The mixture A₃BC in a three-dimensional trap, with Gaussian forces

Three bosons A of mass 1, one particle B of mass 3 and one particle C of mass 6 move in ℝ³, each with p²/2m + ½mx² (ħ = ω = 1). A pair at distance r has V = 0 for AA, V = −exp(−r²/4) for AB, V = −exp(−r²/4) for AC and V = exp(−r²/4) for BC. E is the ground-state energy.

Bounds, including those on the pairs' levels, are rounded outwards (lower ones down, upper ones up); a tiny safety margin can shift even round values. The gap and percentages come from the printed numbers.

The total mass is 3 + 3 + 6 = 12. Post's identity makes H − 3/2 a sum of pair terms ½wp² + ½kr² + V, with k = mm′/12 and w = (m + m′)²/(12mm′). Bazley's projection certifies their levels.
pair | number | k | w | √(wk) | first order | level ≥
AA | 3 | 1/12 | 1/3 | 0.166667 | 0.2500 + 0 | 0.2499
AB | 3 | 1/4 | 4/9 | 0.3333 | 0.5000 − 0.6495 | −0.1992
AC | 3 | 1/2 | 49/72 | 0.5833 | 0.8750 − 0.6812 | 0.1662
BC | 1 | 3/2 | 3/8 | 0.7500 | 1.1250 + 0.8381 | 1.9534
So E ≥ 1.5 + 3 × 0.2499 − 3 × 0.1992 + 3 × 0.1662 + 1.9534 = 4.1041.

The internal kinetic energy of A₃ can be reshared, since any normalized mix of pᵢ − P/N, pⱼ − P′/N′ and two species' relative momentum is conjugate to r, with P and P′ their total momenta. A share s from N bosons of total mass M gives like pairs w = 4s/M, and n unlike pairs √w = Σ√(s(N − 1)²/Mn) + √((M + M′)²/12MM′n). A gives 0.16 (was 1/4) to AA, 0.34 (was 1/4) to AB and 0.5 (was 1/2) to AC (0.22 s to optimize).
pair | w, rounded down | √(wk) | first order | level ≥
AA | 0.16 × 4/3 ≥ 0.21333 | 0.1333 | 0.2000 + 0 | 0.1999
AB | [√(0.34 × 4/9) + √(1/9)]² ≥ 0.52137 | 0.3610 | 0.5415 − 0.6298 | −0.1379
AC | [√(0.5 × 4/9) + √(1/8)]² ≥ 0.68055 | 0.5833 | 0.8750 − 0.6812 | 0.1662
BC | 3/8 ≥ 0.37500 | 0.7500 | 1.1250 + 0.8381 | 1.9534
Now E ≥ 1.5 + 3 × 0.1999 − 3 × 0.1379 + 3 × 0.1662 + 1.9534 = 4.1380.

From above take exp(−½Σar²), with a = 0.086 for AA, 0.37 for AB, 0.63 for AC and 1.3 for BC. A pair has ⟨r²⟩ = (3/2)R and ⟨exp(−r²/4)⟩ = (1 + R/4)^(−3/2), where R is its resistance in a network of conductances a. Modes within A have stiffness 3 × 0.086 + 1 × 0.37 + 1 × 0.63 = 1.258. Energies are rounded up.
pair | R | (3/4)a(1/m + 1/m′) | (3/4)kR | ⟨V⟩ | all such pairs
AA | 2/1.258 ≈ 1.5898 | 0.12900 | 0.09937 | 0 | 0.68511
AB | (2/3)/1.258 + 1/1.8802 ≈ 1.0618 | 0.37000 | 0.19909 | −0.70247 | −0.40014
AC | (2/3)/1.258 + 1/2.48876 ≈ 0.93175 | 0.55125 | 0.34941 | −0.73044 | 0.51066
BC | 1/1.9993 ≈ 0.500175 | 0.48750 | 0.56270 | 0.83801 | 1.88821
With the centre of mass, E ≤ 4.1839.

So 4.1380 ≤ E ≤ 4.1839. The gap 0.0459 is 0.89% of the trial state's Σ|⟨V⟩| = 5.14, and resharing closed 42% of Post's. Gaussians of the unrounded widths overshoot the reshared levels by totals of 0.0003 for AA, 0.0084 for AB, 0.0017 for AC and 0.0096 for BC, leaving 0.0259 for the trial state's extra kinetic energy and rounding. Attraction wins, as E is below the free 7.5.

Changing only AB gives:
V for AB | A's share to AB | Post | reshared | upper
exp(−r²/4) | 0.062 | 7.919 | 8.035 | 8.166
−0.5 exp(−r²/4) | 0.27 | 5.185 | 5.201 | 5.226
−2 exp(−r²/4) | 0.45 | 1.810 | 1.926 | 2.032